15 + 5 + 1 unequal charges on the sphere S² with the Gaussian core exp(−3r²)

21 classical particles lie on the unit sphere in ℝ³: 15 of kind A with charge q = 1, 5 of kind B with charge q = 2 and 1 of kind C with charge q = 3. A pair at chord distance r has the energy qq′ times exp(−3r²). Enclose the lowest total energy E₀.

Bounds are rounded outwards (lower ones down, upper ones up). Unless stated otherwise, gaps come from the printed bounds.

With t = x·y = 1 − r²/2, two unit charges have f(t) = exp(6t − 6). The zonal polynomials of S² are P₁ = t, P₂ = (3t² − 1)/2, P₃ = (5t³ − 3t)/2, P₄ = (35t⁴ − 30t² + 3)/8, … By the addition theorem, Σ_ij z_i z_j P_k(t_ij) ≥ 0 for any weights z.

First take z = q. Then any h = Σ c_k P_k ≤ f with c₁, c₂, … ≥ 0 gives E₀ ≥ [784c₀ − 44h(1)]/2, as Σq = 28 and Σq² = 44. That is the Delsarte–Yudin problem for M = 196/11 ≈ 17.818 equal particles. If their low multipoles vanished, a particle's partners would have Σ t^j = M⟨t^j⟩ − 1, with the uniform average ⟨t^j⟩, that is −1, 4.9394, −1, 2.5636, −1, 1.5455, … The best h of degree m touches f at the nodes t of their Gauss or Radau rule, with weights w, and proves 22 Σ w f. The table uses the unrounded t and w.
m | t (w) | f(t) | lower bound
1 | −0.059 (16.82) | 0.001735 | 0.6
2 | −1 (4.15), 0.249 (12.66) | 6.144×10⁻⁶, 0.01105 | 3.0
3 | −0.611 (8.21), 0.466 (8.61) | 6.333×10⁻⁵, 0.04071 | 7.72
4 | −1 (1.78), −0.359 (8.29), 0.556 (6.75) | 6.144×10⁻⁶, 0.0002868, 0.06983 | 10.42
5 | −0.809 (4.2), −0.138 (7.06), 0.608 (5.56) | 1.927×10⁻⁵, 0.001081, 0.09496 | 11.77
6 | −1 (0.72), −0.704 (4.37), −0.074 (6.44), 0.618 (5.29) | 6.144×10⁻⁶, 3.621×10⁻⁵, 0.001591, 0.1008 | 11.97

A single h touches f at the same t for all pairs, whatever their charges. Instead give pairs of the kinds a and b their own h_ab = c_ab + Σ G_k[a, b] P_k ≤ f. If the matrices G_k are positive semidefinite, each multipole term T_k = ½ Σ_ij q_i q_j G_k[a_i, a_j] P_k(t_ij) is nonnegative, and E is a constant plus Σ_pairs qq′(f − h_ab) + Σ T_k. A certificate of degree 3, checked in interval arithmetic, is
h_AA = 0.03879 + 0.1212 P₁ + 0.1172 P₂ + 0.0809 P₃
h_AB = 0.03627 + 0.1024 P₁ + 0.0976 P₂ + 0.0592 P₃
h_AC = 0.03333 + 0.0885 P₁ + 0.0825 P₂ + 0.0456 P₃
h_BB = 0.03286 + 0.0867 P₁ + 0.0813 P₂ + 0.0435 P₃
h_BC = 0.02973 + 0.0748 P₁ + 0.0687 P₂ + 0.0335 P₃
The lone C has no pair of its own, and G_k[C, C] = 0.0647, 0.0581, 0.0259. The G_k pass an exact positivity test, with determinants 1.6×10⁻⁹, 6.7×10⁻¹¹, 1.5×10⁻⁹. The constant is qq′c_ab for each pair, less ½q² Σ_k G_k[a, a] for each particle:
E₀ ≥ 105 × 0.03879 + 150 × 0.03627 + 45 × 0.03333 + 40 × 0.03286 + 30 × 0.02973 − 7.5 × 0.3193 − 10 × 0.2115 − 4.5 × 0.1487 = 8.0407.

Semidefinite programs give the best certificates. The middle columns are the dual optimum's nearest shell with at least 0.05 partners, as t (partners), and are uncertified.
degree | A around A | A around B | A around C | B around B | B around C | lower bound | seconds
1 | −0.026 (14) | −0.056 (15) | −0.081 (15) | −0.087 (4) | −0.112 (5) | 0.6 | 0.1
2 | 0.296 (10.86) | 0.253 (11.12) | 0.218 (9.49) | 0.21 (2.84) | 0.175 (4.92) | 3.17 | 0.2
3 | 0.529 (7.85) | 0.47 (6.78) | 0.419 (5.5) | 0.414 (2.3) | 0.366 (4.11) | 8.05 | 0.2
5 | 0.706 (5.02) | 0.601 (3.49) | 0.499 (4.47) | 0.53 (2.33) | 0.451 (2.98) | 12.535 | 0.3
8 | 0.74 (4.51) | 0.615 (2.27) | 0.534 (1.61) | 0.549 (2.52) | 0.487 (4.27) | 13.0409 | 0.7
13 | 0.743 (4.41) | 0.615 (2.36) | 0.53 (1.5) | 0.548 (2.44) | 0.487 (4.36) | 13.0455 | 1.0
22 | 0.743 (4.4) | 0.615 (2.37) | 0.53 (1.47) | 0.549 (2.43) | 0.487 (4.37) | 13.0458 | 2.0

The best of 800 numerical descents (point group C1) has its nearest pairs in these ranges (up to four in a row).
pairs | t (partners) | energy of all such pairs
A around A | 0.8 to 0.6 (4.13), 0.46 (0.13), 0.4 to 0.06 (4.13), −0.01 to −0.02 (0.27) | 7.01965
A around B | 0.68 to 0.57 (3), 0.14 to −0.17 (4.4), −0.23 to −0.34 (1.6), −0.44 to −0.96 (6) | 3.30008
A around C | 0.58 to 0.54 (2), −0.01 (1), −0.1 to −0.12 (2), −0.19 (2) | 0.45261
B around B | 0.56 to 0.51 (2), −0.19 (0.4), −0.25 to −0.29 (0.8), −0.53 (0.4) | 1.32191
B around C | 0.5 to 0.45 (4), −0.34 (1) | 1.03153
So 13.0458 ≤ E₀ ≤ 13.1258. Relative to the upper bound, the gap is 8.8% with a single h of degree 6, and with matrices 95% at degree 1, 76% at 2, 39% at 3, 4.5% at 5, 0.65% at 8, 0.61% at 13 and 0.61% at 22.

From unrounded values, the last gap comes from f − h on BB pairs (18%), f − h on AB pairs (14%), T₈ (11%), T₆ (9%) and other terms, each no larger (48% in all). In the degree-22 certificate, the top eigenvectors of G₁, G₂, …, times the charges, weight a C 2.19, 2.04, 1.79, 1.32, 0.64, −0.26, −1.27 times as much as an A, against the charge ratio 3.